# A lower bound from sets of anticommuting Pauli strings: one C–N π bond and one N–H σ bond of protonated hydrogen cyanide

Protonated hydrogen cyanide (CH₂N⁺, SMILES C#[NH+]). Bond lengths in Å: C–N 1.13; N–H4 1.02. We keep 4 electrons in 4 atom-centred combinations of RHF/def2-SVP orbitals, and freeze the other 10. They are 1 = sp(N→H4), 2 = s(H4), 3 = p(C), 4 = p(N). Only the Coulomb integrals (pp|qq) and the larger exchange integrals (pq|pq) are kept, and the mean field of the others is included in h.

H = Σ h_pq E_pq + ½ Σ (pq|rs) (E_pq E_rs − δ_qr E_ps), where E_pq = a†_p↑ a_q↑ + a†_p↓ a_q↓. It is defined by these rounded integrals, in units of 10 millihartree, with h_pq = h_qp and (pq|rs) = (qp|rs) = (rs|pq). Any others are zero.
h11 = −289, h22 = −185, h33 = −169, h44 = −254, h12 = −42, h34 = −20
(11|11) = 96, (11|22) = 54, (11|33) = 34, (11|44) = 74, (22|22) = 80, (22|33) = 22, (22|44) = 41, (33|33) = 65, (33|44) = 39, (44|44) = 76
(14|14) = 8

Proved bounds are rounded outwards, and the gaps between them come from the printed numbers. Means, estimates and other approximate numbers below are rounded one at a time, so a list of them can miss its exact total in the last digit, and one that shows as zero may just be small. The bounds and gains that are used to compare choices come from unrounded coefficients, so a proof with rounded ones can differ from them. Choices that are combined are tuned again together, so their gains do not simply add.

The aim is to bound the lowest energy E with two up and two down electrons from below, mainly by using which terms of H anticommute.

## Pauli strings

Give each spin orbital a qubit, and write a string as its 4 up qubits, a dot and its 4 down qubits. The Jordan–Wigner mapping turns an occupation into (1 − Z)/2, and a hop a†_p a_q + a†_q a_p into (XZ…ZX + YZ…ZY)/2, running from p to q. With fixed numbers of up and down electrons, exchanging X and Y in a half that has an even number of each, as all of ours do, leaves a string's mean unchanged, and so does exchanging the two halves, in a ground state that is even or odd under reversing all spins. So we may add up the coefficients of such equivalent strings, and later use whichever of them is convenient. Then E is the mean, in that ground state, of
−557.75 + 83 ZIII·IIII + 28 IZII·IIII + 41.5 IIZI·IIII + 66 IIIZ·IIII + 27 ZZII·IIII + 17 ZIZI·IIII + 33 ZIIZ·IIII + 24 ZIII·ZIII + 27 ZIII·IZII + 17 ZIII·IIZI + 37 ZIII·IIIZ + 11 IZZI·IIII + 20.5 IZIZ·IIII + 20 IZII·IZII + 11 IZII·IIZI + 20.5 IZII·IIIZ + 19.5 IIZZ·IIII + 16.25 IIZI·IIZI + 19.5 IIZI·IIIZ + 19 IIIZ·IIIZ − 84 XXII·IIII − 40 IIXX·IIII + 8 XZZX·XZZX

Each string P has P² = 1, so 1 ± P = (1 ± P)²/2 is a square. Bounding every string by itself gives E ≥ −557.75 − 689.75 = −1247.5.

## A trial state

H is small enough to diagonalize numerically, so we use the ground state and its energy to choose a short trial state, allowing up to nine configurations and 36 determinants in all. For an upper bound, mix these configurations, where |20↑↓⟩ means a†_1↑ a†_1↓ a†_3↑ a†_4↓ acting on the vacuum, and so on:
φ1 = |↑↓↑↓⟩ − |↑↓↓↑⟩ − |↓↑↑↓⟩ + |↓↑↓↑⟩
φ2 = |20↑↓⟩ − |20↓↑⟩
φ3 = |02↑↓⟩ − |02↓↑⟩
φ4 = |2002⟩
φ5 = |↑↓02⟩ − |↓↑02⟩
φ6 = |0202⟩
φ7 = |2020⟩
φ8 = |↑↓20⟩ − |↓↑20⟩
φ9 = |0220⟩
The determinant |↑↓↑↓⟩ has the energy −289 − 185 − 169 − 254 + 54 + 34 + 74 + 22 + 41 + 39 = −633. By the Slater–Condon rules, the lower triangle of ⟨φi|H + 633|φj⟩ is
φ1: −16
φ2: −168, −50
φ3: −168, 0, 170
φ4: 0, −40, 0, −1
φ5: −80, 0, 0, −84, 6
φ6: 0, 0, −40, 0, −84, 75
φ7: 0, −40, 0, 0, 0, 0, 14
φ8: −80, 0, 0, 0, 0, 0, −84, 104
φ9: 0, 0, −40, 0, 0, 0, 0, −84, 158
Take ψ = 14 φ1 + 20 φ2 + 7 φ3 + 18 φ4 + 14 φ5 + 8 φ6 + 11 φ7 + 7 φ8 + 3 φ9. Then ⟨ψ|H + 633|ψ⟩ = −305166 and ⟨ψ|ψ⟩ = 2690, so E ≤ −633 − 305166/2690 ≤ −746.44.

## Using the numbers of electrons

A term c P wastes |c| + c ⟨P⟩, which we work out, like the later slacks and sums of squares, from unrounded means. In ψ, the strings with only Z waste about 482.1, because they can't all take their best signs at once, and the others waste 18.9. But the numbers of electrons are fixed, so
M↑ = ZIII·IIII + IZII·IIII + IIZI·IIII + IIIZ·IIII
is zero. So we can add ½ (M B + B M) for any B, which is the product M B without the pairs of strings that anticommute. Each string in B adds its coefficient to all its products with a single Z, so it can reduce several of them at once. We can also subtract a product (1 ± P)(1 ± P′) of commuting strings, which is a square, and wastes little if one factor nearly vanishes in ψ. We let B have a constant, each single Z and each hop with a nonzero (pq|rr), and allow every product in which P and P′ are single Z, or are ZZ that share a Z. We expect good multiples to cancel the strings whose signs are wrong for ψ, and to leave large ones with the right sign, as the next step will need those. To find the multiples, we don't use ψ, but look ahead, and tune them for a high bound together with sets of anticommuting strings of any size, with a small penalty on the products. We keep those multiples throughout, though others may suit single strings or pairs better. With multiples that were tuned numerically, together with anticommuting sets, adding
M↑ (−50.25 − 19 ZIII·IIII − 6.75 IZII·IIII − 4.25 IIZI·IIII − 14 IIIZ·IIII − 21.5 IIII·ZIII − 5.5 IIII·IZII − 5.5 IIII·IIZI − 15.5 IIII·IIIZ)
and subtracting
2.5(1 + ZIII·IIII)(1 + IIII·ZIII) + 11.25(1 − IZII·IIII)(1 − IIII·IZII) + 4.5(1 − IIZI·IIII)(1 − IIII·IIZI) + 3.25(1 + IIIZ·IIII)(1 + IIII·IIIZ) + 6.5(1 − ZIZI·IIII)(1 − ZIII·IIZI)
leaves the constant −629.75 and these strings.

| string | coefficient | mean in ψ |
| --- | --- | --- |
| ZIII·IIII | 27.75 | −0.40 |
| IZII·IIII | 0.25 | 0.40 |
| IIZI·IIII | 0.25 | 0.21 |
| IIIZ·IIII | 9.25 | −0.21 |
| ZZII·IIII | 1.25 | −1.00 |
| ZIZI·IIII | 0.25 | −0.06 |
| ZIII·IIZI | −3.5 | −0.06 |
| IZIZ·IIII | −0.25 | −0.06 |
| IZII·IZII | 3.25 | 0.05 |
| IZII·IIIZ | −0.5 | −0.06 |
| IIZZ·IIII | 1.25 | −1.00 |
| IIZI·IIZI | −0.25 | −0.25 |
| IIZI·IIIZ | −1.5 | 0.25 |
| IIIZ·IIIZ | 0.25 | −0.25 |
| XXII·IIII | −84 | 0.91 |
| IIXX·IIII | −40 | 0.93 |
| XZZX·XZZX | 8 | 0.00 |

The products waste about 11.7. Now the strings with only Z waste about 34.4 and the others 18.9, and bounding each by itself gives E ≥ −629.75 − 181.75 = −811.5.

## Pairs of anticommuting strings

Two strings anticommute when the number of places at which they have different letters, neither of them I, is odd. If all the strings in A = Σ c P anticommute with each other, their cross terms cancel and A² = Σ c². So for any r ≥ √(Σ c²), r + A ≥ (r + A)²/2r ≥ 0, and the whole set costs r in place of Σ |c|. We take r to be that root, rounded up. A small term x that joins a large term z then adds only about x²/2z. So we expect a string whose mean is small to do best with a partner that is large and already has the right sign. A large string can be divided among several sets, and it is best divided in proportion to the sizes of its partners.

Searching numerically through the 27 inequivalent pairs for the best bound, and then dropping any that add little, gives these.

| set | r | slack in ψ |
| --- | --- | --- |
| 27.75 ZIII·IIII − 64.7 XXII·IIII | 70.4 | 0.73 |
| 3.25 IZII·IZII − 7.6 XXII·IIII | 8.27 | 1.56 |
| 9.25 IIIZ·IIII − 21.5 IIXX·IIII | 23.41 | 1.61 |
| −0.25 IIZI·IIZI − 0.6 IIXX·IIII | 0.65 | 0.16 |
| −1.5 IIZI·IIIZ − 3.5 IIXX·IIII | 3.81 | 0.19 |
| 0.25 IIIZ·IIIZ − 0.6 IIXX·IIII | 0.65 | 0.03 |
| −3.5 ZIII·IIZI − 8.2 IIII·IIXX | 8.92 | 1.52 |
| −0.5 IZII·IIIZ − 1.2 IIII·IIXX | 1.3 | 0.22 |
| 1.25 ZZII·IIII + 0.5 XZZX·XZZX | 1.35 | 0.10 |
| 1.25 IIZZ·IIII + 0.5 XZZX·XZZX | 1.35 | 0.10 |
| −11.7 XXII·IIII + 5.1 XZZX·XZZX | 12.77 | 2.17 |
| −4.4 IIXX·IIII + 1.9 XZZX·XZZX | 4.8 | 0.73 |

That leaves, outside any set,
0.25 IZII·IIII + 0.25 IIZI·IIII + 0.25 ZIZI·IIII − 0.25 IZIZ·IIII
whose sizes add up to 1, with a slack of about 1.15 in ψ.
Hence E ≥ −629.75 − 70.4 − 8.27 − 23.41 − 0.65 − 3.81 − 0.65 − 8.92 − 1.3 − 1.35 − 1.35 − 12.77 − 4.8 − 1 = −768.43.

## Larger sets

The same square shows that the means of anticommuting strings obey the uncertainty relation Σ ⟨P⟩² ≤ 1. The bound above, with its best shares, would be reached if each string had the mean −c/r of its set, or ±1 outside any set. A larger set can help only if those means break the relation. Repeat the numerical search, with sets of any size. Its result includes five larger sets. The table has the three with the largest r, and for comparison four random sets, cut to their three largest strings. The last column is what each would add alone to the pairs' bound (computed, not proved).

| source | strings | means that reach the bound | their sum of squares | the same sum in ψ | gain |
| --- | --- | --- | --- | --- | --- |
| the search | ZIII·IIII, XXII·IIII, XZZX·XZZX | −0.39, 0.92, −0.39 | 1.16 | 0.98 | 2.4 |
| the search | IIIZ·IIII, IIXX·IIII, XZZX·XZZX | −0.39, 0.92, −0.39 | 1.16 | 0.90 | 1.7 |
| the search | ZIII·IIZI, IIII·IIXX, XZZX·XZZX | 0.39, 0.92, −0.39 | 1.16 | 0.86 | 0.9 |
| random | IZIZ·IIII, IIXX·IIII, XZZX·XZZX | 1.00, 0.92, −0.39 | 2.00 | 0.86 | 0.2 |
| random | IZII·IIIZ, XXII·IIII, XZZX·XZZX | 0.39, 0.92, −0.39 | 1.16 | 0.82 | 0.2 |
| random | IZII·IIIZ, IIII·IIXX, XZZX·XZZX | 0.39, 0.92, −0.39 | 1.16 | 0.86 | 0.2 |
| random | IIZI·IIIZ, IIXX·IIII, XZZX·XZZX | 0.39, 0.92, −0.39 | 1.16 | 0.92 | 0.5 |

In full, that search gives these sets.

| set | r | slack in ψ |
| --- | --- | --- |
| 3.25 IZII·IZII − 8.5 XXII·IIII | 9.11 | 1.58 |
| −0.25 IIZI·IIZI − 0.7 IIXX·IIII | 0.75 | 0.16 |
| 0.25 IIIZ·IIIZ − 0.7 IIXX·IIII | 0.75 | 0.04 |
| 1.25 IIZZ·IIII + 0.1 XZZX·XZZX | 1.26 | 0.01 |
| 27.75 ZIII·IIII − 74.2 XXII·IIII + 5.1 XZZX·XZZX | 79.39 | 1.12 |
| −0.5 IZII·IIIZ − 1.3 XXII·IIII + 0.1 XZZX·XZZX | 1.4 | 0.25 |
| 9.25 IIIZ·IIII − 25 IIXX·IIII + 1.7 XZZX·XZZX | 26.72 | 1.68 |
| −1.5 IIZI·IIIZ − 4.1 IIXX·IIII + 0.3 XZZX·XZZX | 4.38 | 0.21 |
| −3.5 ZIII·IIZI − 9.5 IIII·IIXX + 0.7 XZZX·XZZX | 10.15 | 1.55 |

That leaves, outside any set,
0.25 IZII·IIII + 0.25 IIZI·IIII + 1.25 ZZII·IIII + 0.25 ZIZI·IIII − 0.25 IZIZ·IIII
whose sizes add up to 2.25, with a slack of about 1.15 in ψ.
Hence E ≥ −629.75 − 9.11 − 0.75 − 0.75 − 1.26 − 79.39 − 1.4 − 26.72 − 4.38 − 10.15 − 2.25 = −765.91.

## Result

So −765.91 ≤ E ≤ −746.44 is proved for this Hamiltonian. The window is 19.47 wide (about 195 millihartree). Diagonalizing in floating point gives E ≈ −746.62, which isn't part of the proof.

# The same method for one C–N π bond and one N–H σ bond of protonated hydrogen cyanide with its N–H4 bond stretched to 1.15 Å

Protonated hydrogen cyanide (CH₂N⁺, SMILES C#[NH+]), with its N–H4 bond stretched from 1.02 to 1.15 Å. Bond lengths in Å: C–N 1.13. We keep 4 electrons in 4 atom-centred combinations of RHF/def2-SVP orbitals, and freeze the other 10. They are 1 = sp(N→H4), 2 = s(H4), 3 = p(C), 4 = p(N). Only the Coulomb integrals (pp|qq) and the larger exchange integrals (pq|pq) are kept, and the mean field of the others is included in h.

H = Σ h_pq E_pq + ½ Σ (pq|rs) (E_pq E_rs − δ_qr E_ps), where E_pq = a†_p↑ a_q↑ + a†_p↓ a_q↓. It is defined by these rounded integrals, in units of 10 millihartree, with h_pq = h_qp and (pq|rs) = (qp|rs) = (rs|pq). Any others are zero.
h11 = −283, h22 = −182, h33 = −167, h44 = −249, h12 = −34, h34 = −20
(11|11) = 93, (11|22) = 50, (11|33) = 34, (11|44) = 72, (22|22) = 78, (22|33) = 21, (22|44) = 38, (33|33) = 65, (33|44) = 39, (44|44) = 76
(14|14) = 8

The aim is to bound the lowest energy E with two up and two down electrons from below, mainly by using which terms of H anticommute.

## Pauli strings

Give each spin orbital a qubit, and write a string as its 4 up qubits, a dot and its 4 down qubits. With fixed numbers of up and down electrons, exchanging X and Y in a half that has an even number of each, as all of ours do, leaves a string's mean unchanged, and so does exchanging the two halves, in a ground state that is even or odd under reversing all spins. So we may add up the coefficients of such equivalent strings, and later use whichever of them is convenient. Then E is the mean, in that ground state, of
−553 + 84.5 ZIII·IIII + 34 IZII·IIII + 40.5 IIZI·IIII + 66 IIIZ·IIII + 25 ZZII·IIII + 17 ZIZI·IIII + 32 ZIIZ·IIII + 23.25 ZIII·ZIII + 25 ZIII·IZII + 17 ZIII·IIZI + 36 ZIII·IIIZ + 10.5 IZZI·IIII + 19 IZIZ·IIII + 19.5 IZII·IZII + 10.5 IZII·IIZI + 19 IZII·IIIZ + 19.5 IIZZ·IIII + 16.25 IIZI·IIZI + 19.5 IIZI·IIIZ + 19 IIIZ·IIIZ − 68 XXII·IIII − 40 IIXX·IIII + 8 XZZX·XZZX

Bounding every string by itself gives E ≥ −553 − 669 = −1222.

## A trial state

H is small enough to diagonalize numerically, so we use the ground state and its energy to choose a short trial state, allowing up to nine configurations and 36 determinants in all. For an upper bound, mix these configurations, where |20↑↓⟩ means a†_1↑ a†_1↓ a†_3↑ a†_4↓ acting on the vacuum, and so on:
φ1 = |↑↓↑↓⟩ − |↑↓↓↑⟩ − |↓↑↑↓⟩ + |↓↑↓↑⟩
φ2 = |20↑↓⟩ − |20↓↑⟩
φ3 = |02↑↓⟩ − |02↓↑⟩
φ4 = |↑↓02⟩ − |↓↑02⟩
φ5 = |2002⟩
φ6 = |0202⟩
φ7 = |2020⟩
φ8 = |↑↓20⟩ − |↓↑20⟩
φ9 = |0220⟩
The determinant |↑↓↑↓⟩ has the energy −283 − 182 − 167 − 249 + 50 + 34 + 72 + 21 + 38 + 39 = −627. By the Slater–Condon rules, the lower triangle of ⟨φi|H + 627|φj⟩ is
φ1: −16
φ2: −136, −38
φ3: −136, 0, 164
φ4: −80, 0, 0, 4
φ5: 0, −40, 0, −68, 4
φ6: 0, 0, −40, −68, 0, 71
φ7: 0, −40, 0, 0, 0, 0, 21
φ8: −80, 0, 0, 0, 0, 0, −68, 106
φ9: 0, 0, −40, 0, 0, 0, 0, −68, 156
Take ψ = 36 φ1 + 50 φ2 + 17 φ3 + 36 φ4 + 44 φ5 + 19 φ6 + 27 φ7 + 17 φ8 + 7 φ9. Then ⟨ψ|H + 627|ψ⟩ = −1643954 and ⟨ψ|ψ⟩ = 17007, so E ≤ −627 − 1643954/17007 ≤ −723.66.

## Using the numbers of electrons

A term c P wastes |c| + c ⟨P⟩, which we work out, like the later slacks and sums of squares, from unrounded means. In ψ, the strings with only Z waste about 480.4, because they can't all take their best signs at once, and the others waste 17.9. But the numbers of electrons are fixed, so
M↑ = ZIII·IIII + IZII·IIII + IIZI·IIII + IIIZ·IIII
is zero. So we can add ½ (M B + B M) for any B, which is the product M B without the pairs of strings that anticommute. With multiples that were tuned numerically, together with anticommuting sets, adding
M↑ (−53.75 − 18 ZIII·IIII − 6 IZII·IIII − 4.5 IIZI·IIII − 14 IIIZ·IIII − 18.75 IIII·ZIII − 6.25 IIII·IZII − 4.25 IIII·IIZI − 17.25 IIII·IIIZ)
and subtracting
4.5(1 + ZIII·IIII)(1 + IIII·ZIII) + 9.75(1 − IZII·IIII)(1 − IIII·IZII) + 6.5(1 − IIZI·IIII)(1 − IIII·IIZI) + 1.75(1 + IIIZ·IIII)(1 + IIII·IIIZ) + 5.5(1 − ZIZI·IIII)(1 − ZIII·IIZI) + (1 − IZIZ·IIII)(1 + IZII·IZII)
leaves the constant −624.5 and these strings.

| string | coefficient | mean in ψ |
| --- | --- | --- |
| ZIII·IIII | 21.75 | −0.39 |
| IZII·IIII | −0.25 | 0.39 |
| IIZI·IIII | −0.25 | 0.21 |
| IIIZ·IIII | 8.75 | −0.21 |
| ZZII·IIII | 1 | −1.00 |
| ZIII·IIZI | −0.5 | −0.05 |
| IZII·IZII | 2.5 | 0.02 |
| IZII·IIIZ | −3.5 | −0.05 |
| IIZZ·IIII | 1 | −1.00 |
| IIZI·IIIZ | −2 | 0.27 |
| XXII·IIII | −68 | 0.90 |
| IIXX·IIII | −40 | 0.92 |
| XZZX·XZZX | 8 | 0.00 |

The products waste about 11.7. Now the strings with only Z waste about 28.7 and the others 17.9, and bounding each by itself gives E ≥ −624.5 − 157.5 = −782.

## Pairs of anticommuting strings

Searching numerically through the 19 inequivalent pairs for the best bound, and then dropping any that add little, gives these.

| set | r | slack in ψ |
| --- | --- | --- |
| 21.75 ZIII·IIII − 50.1 XXII·IIII | 54.62 | 0.89 |
| −0.5 ZIII·IIZI − 1.1 XXII·IIII | 1.21 | 0.24 |
| 2.5 IZII·IZII − 5.7 XXII·IIII | 6.23 | 1.13 |
| 8.75 IIIZ·IIII − 20.1 IIXX·IIII | 21.93 | 1.66 |
| −2 IIZI·IIIZ − 4.6 IIXX·IIII | 5.02 | 0.27 |
| −3.5 IZII·IIIZ − 8 IIII·IIXX | 8.74 | 1.58 |
| −11.1 XXII·IIII + 4.8 XZZX·XZZX | 12.1 | 2.09 |
| −7.3 IIXX·IIII + 3.2 XZZX·XZZX | 7.98 | 1.28 |

That leaves, outside any set,
−0.25 IZII·IIII − 0.25 IIZI·IIII + ZZII·IIII + IIZZ·IIII
whose sizes add up to 2.5, with a slack of about 0.35 in ψ.
Hence E ≥ −624.5 − 54.62 − 1.21 − 6.23 − 21.93 − 5.02 − 8.74 − 12.1 − 7.98 − 2.5 = −744.83.

## Larger sets

Repeat the numerical search, with sets of any size. Its result includes five larger sets. The table has the three with the largest r, and for comparison four random sets, cut to their three largest strings. The last column is what each would add alone to the pairs' bound (computed, not proved).

| source | strings | means that reach the bound | their sum of squares | the same sum in ψ | gain |
| --- | --- | --- | --- | --- | --- |
| the search | ZIII·IIII, XXII·IIII, XZZX·XZZX | −0.40, 0.92, −0.40 | 1.16 | 0.97 | 2.5 |
| the search | IIIZ·IIII, IIXX·IIII, XZZX·XZZX | −0.40, 0.92, −0.40 | 1.16 | 0.89 | 1.8 |
| the search | IZII·IIIZ, IIII·IIXX, XZZX·XZZX | 0.40, 0.92, −0.40 | 1.16 | 0.85 | 1.0 |
| random | ZIII·IIZI, XXII·IIII, XZZX·XZZX | 0.40, 0.92, −0.40 | 1.16 | 0.82 | 0.2 |
| random | ZIII·IIZI, IIII·IIXX, XZZX·XZZX | 0.40, 0.92, −0.40 | 1.16 | 0.85 | 0.2 |
| random | IZII·IIIZ, XXII·IIII, XZZX·XZZX | 0.40, 0.92, −0.40 | 1.16 | 0.82 | 0.8 |
| random | IIZI·IIIZ, IIXX·IIII, XZZX·XZZX | 0.40, 0.92, −0.40 | 1.16 | 0.91 | 0.6 |

In full, that search gives these sets.

| set | r | slack in ψ |
| --- | --- | --- |
| 2.5 IZII·IZII − 6.9 XXII·IIII | 7.34 | 1.16 |
| 21.75 ZIII·IIII − 61.1 XXII·IIII + 4.8 XZZX·XZZX | 65.04 | 1.39 |
| 8.75 IIIZ·IIII − 23.7 IIXX·IIII + 1.9 XZZX·XZZX | 25.34 | 1.76 |
| −2 IIZI·IIIZ − 5.4 IIXX·IIII + 0.4 XZZX·XZZX | 5.78 | 0.29 |
| −0.5 ZIII·IIZI − 1.4 IIII·IIXX + 0.1 XZZX·XZZX | 1.49 | 0.23 |
| −3.5 IZII·IIIZ − 9.5 IIII·IIXX + 0.8 XZZX·XZZX | 10.16 | 1.62 |

That leaves, outside any set,
−0.25 IZII·IIII − 0.25 IIZI·IIII + ZZII·IIII + IIZZ·IIII
whose sizes add up to 2.5, with a slack of about 0.35 in ψ.
Hence E ≥ −624.5 − 7.34 − 65.04 − 25.34 − 5.78 − 1.49 − 10.16 − 2.5 = −742.15.

## Result

So −742.15 ≤ E ≤ −723.66 is proved for this Hamiltonian. The window is 18.49 wide (about 185 millihartree). Diagonalizing in floating point gives E ≈ −723.84, which isn't part of the proof.

# The same method for one C–N π bond and one N–H σ bond of protonated hydrogen cyanide with its N–H4 bond stretched to 1.75 Å

Protonated hydrogen cyanide (CH₂N⁺, SMILES C#[NH+]), with its N–H4 bond stretched from 1.02 to 1.75 Å. Bond lengths in Å: C–N 1.13. We keep 4 electrons in 4 atom-centred combinations of RHF/def2-SVP orbitals, and freeze the other 10. They are 1 = sp(N→H4), 2 = s(H4), 3 = p(C), 4 = p(N). Only the Coulomb integrals (pp|qq) and the larger exchange integrals (pq|pq) are kept, and the mean field of the others is included in h.

H = Σ h_pq E_pq + ½ Σ (pq|rs) (E_pq E_rs − δ_qr E_ps), where E_pq = a†_p↑ a_q↑ + a†_p↓ a_q↓. It is defined by these rounded integrals, in units of 10 millihartree, with h_pq = h_qp and (pq|rs) = (qp|rs) = (rs|pq). Any others are zero.
h11 = −265, h22 = −158, h33 = −162, h44 = −237, h12 = −14, h34 = −20
(11|11) = 81, (11|22) = 36, (11|33) = 32, (11|44) = 68, (22|22) = 70, (22|33) = 18, (22|44) = 29, (33|33) = 64, (33|44) = 39, (44|44) = 76
(14|14) = 9

The aim is to bound the lowest energy E with two up and two down electrons from below, mainly by using which terms of H anticommute.

## Pauli strings

Give each spin orbital a qubit, and write a string as its 4 up qubits, a dot and its 4 down qubits. With fixed numbers of up and down electrons, exchanging X and Y in a half that has an even number of each, as all of ours do, leaves a string's mean unchanged, and so does exchanging the two halves, in a ground state that is even or odd under reversing all spins. So we may add up the coefficients of such equivalent strings, and later use whichever of them is convenient. Then E is the mean, in that ground state, of
−531.75 + 93 ZIII·IIII + 40 IZII·IIII + 41 IIZI·IIII + 67.5 IIIZ·IIII + 18 ZZII·IIII + 16 ZIZI·IIII + 29.5 ZIIZ·IIII + 20.25 ZIII·ZIII + 18 ZIII·IZII + 16 ZIII·IIZI + 34 ZIII·IIIZ + 9 IZZI·IIII + 14.5 IZIZ·IIII + 17.5 IZII·IZII + 9 IZII·IIZI + 14.5 IZII·IIIZ + 19.5 IIZZ·IIII + 16 IIZI·IIZI + 19.5 IIZI·IIIZ + 19 IIIZ·IIIZ − 28 XXII·IIII − 40 IIXX·IIII + 9 XZZX·XZZX

Bounding every string by itself gives E ≥ −531.75 − 608.75 = −1140.5.

## A trial state

H is small enough to diagonalize numerically, so we use the ground state and its energy to choose a short trial state, allowing up to nine configurations and 36 determinants in all. For an upper bound, mix these configurations, where |20↑↓⟩ means a†_1↑ a†_1↓ a†_3↑ a†_4↓ acting on the vacuum, and so on:
φ1 = |20↑↓⟩ − |20↓↑⟩
φ2 = |2002⟩
φ3 = |2020⟩
φ4 = |↑↓↑↓⟩ − |↑↓↓↑⟩ − |↓↑↑↓⟩ + |↓↑↓↑⟩
φ5 = |↑↓02⟩ − |↓↑02⟩
φ6 = |↑↓20⟩ − |↓↑20⟩
φ7 = |02↑↓⟩ − |02↓↑⟩
φ8 = |0202⟩
φ9 = |0220⟩
The determinant |20↑↓⟩ has the energy −2·265 − 162 − 237 + 81 + 2·32 + 2·68 + 39 − 9 = −618. By the Slater–Condon rules, the lower triangle of ⟨φi|H + 618|φj⟩ is
φ1: 0
φ2: −40, 25
φ3: −40, 0, 37
φ4: −56, 0, 0, 54
φ5: 0, −28, 0, −80, 36
φ6: 0, 0, −28, −80, 0, 142
φ7: 0, 0, 0, −56, 0, 0, 212
φ8: 0, 0, 0, 0, −28, 0, −40, 90
φ9: 0, 0, 0, 0, 0, −28, −40, 0, 184
Take ψ = 20 φ1 + 16 φ2 + 12 φ3 + 12 φ4 + 12 φ5 + 6 φ6 + 3 φ7 + 3 φ8 + φ9. Then ⟨ψ|H + 618|ψ⟩ = −95666 and ⟨ψ|ψ⟩ = 2164, so E ≤ −618 − 95666/2164 ≤ −662.20.

## Using the numbers of electrons

A term c P wastes |c| + c ⟨P⟩, which we work out, like the later slacks and sums of squares, from unrounded means. In ψ, the strings with only Z waste about 460.6, and the others waste 17.7. But the numbers of electrons are fixed, so
M↑ = ZIII·IIII + IZII·IIII + IIZI·IIII + IIIZ·IIII
is zero. So we can add ½ (M B + B M) for any B, which is the product M B without the pairs of strings that anticommute. With multiples that were tuned numerically, together with anticommuting sets, adding
M↑ (−64.5 − 13.75 ZIII·IIII − 3.5 IZII·IIII − 5.25 IIZI·IIII − 13.5 IIIZ·IIII − 12.75 IIII·ZIII − 5.25 IIII·IZII − 3.75 IIII·IIZI − 17.5 IIII·IIIZ)
and subtracting
0.75(1 + ZIII·IIII)(1 + IIIZ·IIII) + 7.5(1 + ZIII·IIII)(1 + IIII·ZIII) + 2.25(1 + ZIII·IIII)(1 + IIII·IIIZ) + 12.25(1 − IZII·IIII)(1 − IIII·IZII) + 11.75(1 − IIZI·IIII)(1 − IIII·IIZI) + 0.5(1 − ZIZI·IIII)(1 − ZIII·IIZI) + 1.5(1 + ZIIZ·IIII)(1 + ZIII·IIIZ)
leaves the constant −604.25 and these strings.

| string | coefficient | mean in ψ |
| --- | --- | --- |
| ZIII·IIII | 10.5 | −0.54 |
| ZZII·IIII | 0.75 | −1.00 |
| ZIZI·IIII | −2.5 | −0.05 |
| IZZI·IIII | 0.25 | 0.05 |
| IZIZ·IIII | −2.5 | −0.05 |
| IZII·IIIZ | −8.25 | −0.05 |
| IIZZ·IIII | 0.75 | −1.00 |
| IIZI·IIIZ | −1.75 | 0.29 |
| XXII·IIII | −28 | 0.79 |
| IIXX·IIII | −40 | 0.93 |
| XZZX·XZZX | 9 | 0.00 |

The products waste about 8.4. Now the strings with only Z waste about 20.2 and the others 17.7, and bounding each by itself gives E ≥ −604.25 − 104.25 = −708.5.

## Pairs of anticommuting strings

Searching numerically through the 19 inequivalent pairs for the best bound, and then dropping any that add little, gives these.

| set | r | slack in ψ |
| --- | --- | --- |
| 10.5 ZIII·IIII − 22.6 XXII·IIII | 24.93 | 1.32 |
| −2.5 IZIZ·IIII − 5.4 XXII·IIII | 5.96 | 1.80 |
| −2.5 ZIZI·IIII − 4.7 IIXX·IIII | 5.33 | 1.09 |
| −1.75 IIZI·IIIZ − 3.3 IIXX·IIII | 3.74 | 0.17 |
| −8.25 IZII·IIIZ − 15.3 IIII·IIXX | 17.39 | 3.59 |
| −16.7 IIXX·IIII + 9 XZZX·XZZX | 18.98 | 3.48 |

That leaves, outside any set,
0.75 ZZII·IIII + 0.25 IZZI·IIII + 0.75 IIZZ·IIII
whose sizes add up to 1.75, with a slack of about 0.26 in ψ.
Hence E ≥ −604.25 − 24.93 − 5.96 − 5.33 − 3.74 − 17.39 − 18.98 − 1.75 = −682.33.

## Larger sets

Repeat the numerical search, with sets of any size. Its result includes five larger sets. The table has the three with the largest r, and for comparison four random sets, cut to their three largest strings. The last column is what each would add alone to the pairs' bound (computed, not proved).

| source | strings | means that reach the bound | their sum of squares | the same sum in ψ | gain |
| --- | --- | --- | --- | --- | --- |
| the search | ZIII·IIII, XXII·IIII, XZZX·XZZX | −0.42, 0.91, −0.47 | 1.22 | 0.92 | 2.0 |
| the search | IZII·IIIZ, IIII·IIXX, XZZX·XZZX | 0.47, 0.88, −0.47 | 1.22 | 0.86 | 2.2 |
| the search | ZIZI·IIII, IIXX·IIII, XZZX·XZZX | 0.47, 0.88, −0.47 | 1.22 | 0.86 | 1.0 |
| random | IZIZ·IIII, XXII·IIII, XZZX·XZZX | 0.42, 0.91, −0.47 | 1.22 | 0.63 | 0.8 |
| random | IZIZ·IIII, IIXX·IIII, XZZX·XZZX | 0.42, 0.88, −0.47 | 1.18 | 0.86 | 0.8 |
| random | IZII·IIIZ, XXII·IIII, XZZX·XZZX | 0.47, 0.91, −0.47 | 1.27 | 0.63 | 0.5 |
| random | IIZI·IIIZ, IIXX·IIII, XZZX·XZZX | 0.47, 0.88, −0.47 | 1.22 | 0.94 | 0.7 |

In full, that search gives these sets.

| set | r | slack in ψ |
| --- | --- | --- |
| 10.5 ZIII·IIII − 28 XXII·IIII + 3.7 XZZX·XZZX | 30.14 | 2.25 |
| −2.5 ZIZI·IIII − 6.7 IIXX·IIII + 0.9 XZZX·XZZX | 7.21 | 1.11 |
| −2.5 IZIZ·IIII − 6.7 IIXX·IIII + 0.9 XZZX·XZZX | 7.21 | 1.11 |
| −1.75 IIZI·IIIZ − 4.7 IIXX·IIII + 0.6 XZZX·XZZX | 5.06 | 0.19 |
| −8.25 IZII·IIIZ − 21.9 IIII·IIXX + 2.9 XZZX·XZZX | 23.59 | 3.67 |

That leaves, outside any set,
0.75 ZZII·IIII + 0.25 IZZI·IIII + 0.75 IIZZ·IIII
whose sizes add up to 1.75, with a slack of about 0.26 in ψ.
Hence E ≥ −604.25 − 30.14 − 7.21 − 7.21 − 5.06 − 23.59 − 1.75 = −679.21.

## Result

So −679.21 ≤ E ≤ −662.20 is proved for this Hamiltonian. The window is 17.01 wide (about 170 millihartree). Diagonalizing in floating point gives E ≈ −662.52, which isn't part of the proof.